Spectral gap of a quantum graph with 13 vertices and 15 wires

The wires are AF, AI, BD, CD, CE, CH, EF, EG, FK, HM of length 1; AB, BC, DJ, GH, GL of length 2. The Hamiltonian is −d²/dx², with ψ continuous and outgoing slopes that add up to zero at each vertex, so λ₁ = 0. Bound the gap λ₂. How far does it fall when a wire is cut at its midpoint?

Bounds are rounded outwards (lower ones down, upper ones up). Percentages and ratios come from the printed bounds.

Cutting AI, DJ, FK, GL or HM disconnects the graph, so rearrangement compares it only with an interval of the same length 20 (Nicaise): λ₂ ≥ π²/400 ≥ 0.0246.

From above, take ψ linear on each wire, with A = −4, B = −4, C = 0, D = −4, E = 2, F = −1, G = 7, H = 4, I = −5, J = −7, K = −2, L = 12, M = 4.

wire | ℓ | ∫ψ′² | ∫ψ | ∫ψ²
AB | 2 | 0 | −8 | 32
AF | 1 | 9 | −5/2 | 7
AI | 1 | 1 | −9/2 | 61/3
BC | 2 | 8 | −4 | 32/3
BD | 1 | 0 | −4 | 16
CD | 1 | 16 | −2 | 16/3
CE | 1 | 4 | 1 | 4/3
CH | 1 | 16 | 2 | 16/3
DJ | 2 | 9/2 | −11 | 62
EF | 1 | 9 | 1/2 | 1
EG | 1 | 25 | 9/2 | 67/3
FK | 1 | 1 | −3/2 | 7/3
GH | 2 | 9/2 | 11 | 62
GL | 2 | 25/2 | 19 | 554/3
HM | 1 | 0 | 4 | 16
all | 20 | 221/2 | 9/2 | 1345/3

With its mean removed, λ₂ ≤ (221/2)/(1345/3 − (9/2)²/20) = 26520/107357 ≤ 0.2471.

On all such functions, ∫ψ′² − 0.24∫ψ² has the diagonal (2.18, 1.6, 3.1, 2.18, 2.76, 2.76, 1.6, 2.18, 0.92, 0.34, 0.92, 0.34, 0.92) and the off-diagonals −1.04 for ℓ = 1 and −0.58 for ℓ = 2. Of its pivots 2.18, 1.45, 2.87, 0.691, 1.98, 1.29, 0.705, −2.02, 1.01, 0.391, 0.377, 0.046, 0.085, one is negative, so these functions' gap exceeds 0.24. The rest of a general ψ vanishes at the vertices, adds its energy without a cross term, and costs at least π²/4. By Cauchy–Schwarz, 1/λ₂ ≤ 1/0.24 + 4/π², so λ₂ ≥ 0.2187. Dividing the wires into equal elements, the same two arguments give:

length | nodes | lower | upper | width/upper | time
1 | 18 | 0.2271 | 0.2325 | 2.3% | 2 ms
1/2 | 38 | 0.2278 | 0.2293 | 0.65% | 2 ms
1/4 | 78 | 0.22806 | 0.22840 | 0.15% | 4 ms
1/8 | 158 | 0.228111 | 0.228195 | 0.037% | 10 ms

On a wire of length ℓ, a solution of energy k² is fixed by its end values, which allows an exact count. The number of levels below k² is Σ⌊kℓ/π⌋ plus the number of negative Gaussian pivots of the vertex matrix with diagonal Σ cot kℓ and off-diagonals −1/sin kℓ.

Here every kℓ is below π, so only the pivots count.

k | pivots, A to M | count
0.47762 | 4.57, 3.02, 6.01, 1.45, 4.16, 2.72, 1.49, −4.17, 2.15, 0.824, 0.791, 0.075, 0.00039 | 1
0.47763 | 4.57, 3.02, 6.01, 1.45, 4.16, 2.72, 1.49, −4.17, 2.15, 0.824, 0.791, 0.075, −0.00029 | 2

The count alone gives 0.2281208 ≤ λ₂ ≤ 0.2281305, and its lower bound is 9.3 times the first one.

A cut only removes a constraint, so it cannot raise λ₂. The same count is repeated for each wire that lies on a loop.

cut | trial ψ at its vertices | new λ₂ ≥ | new λ₂ ≤ | change of midpoint
EG | 2, 7 | 0.096638 | 0.096640 | −58%
BC | −4, 0 | 0.19550 | 0.19551 | −14%
CD | 0, −4 | 0.13515 | 0.13516 | −41%
CH | 0, 4 | 0.10849 | 0.10850 | −52%
AF | −4, −1 | 0.12395 | 0.12396 | −46%
EF | 2, −1 | 0.088871 | 0.088873 | −61%
GH | 7, 4 | 0.16771 | 0.16772 | −26%
CE | 0, 2 | 0.15561 | 0.15562 | −32%
AB | −4, −4 | 0.12999 | 0.13000 | −43%
BD | −4, −4 | 0.19599 | 0.19600 | −14%

Among these, the largest fall is 61%, for EF.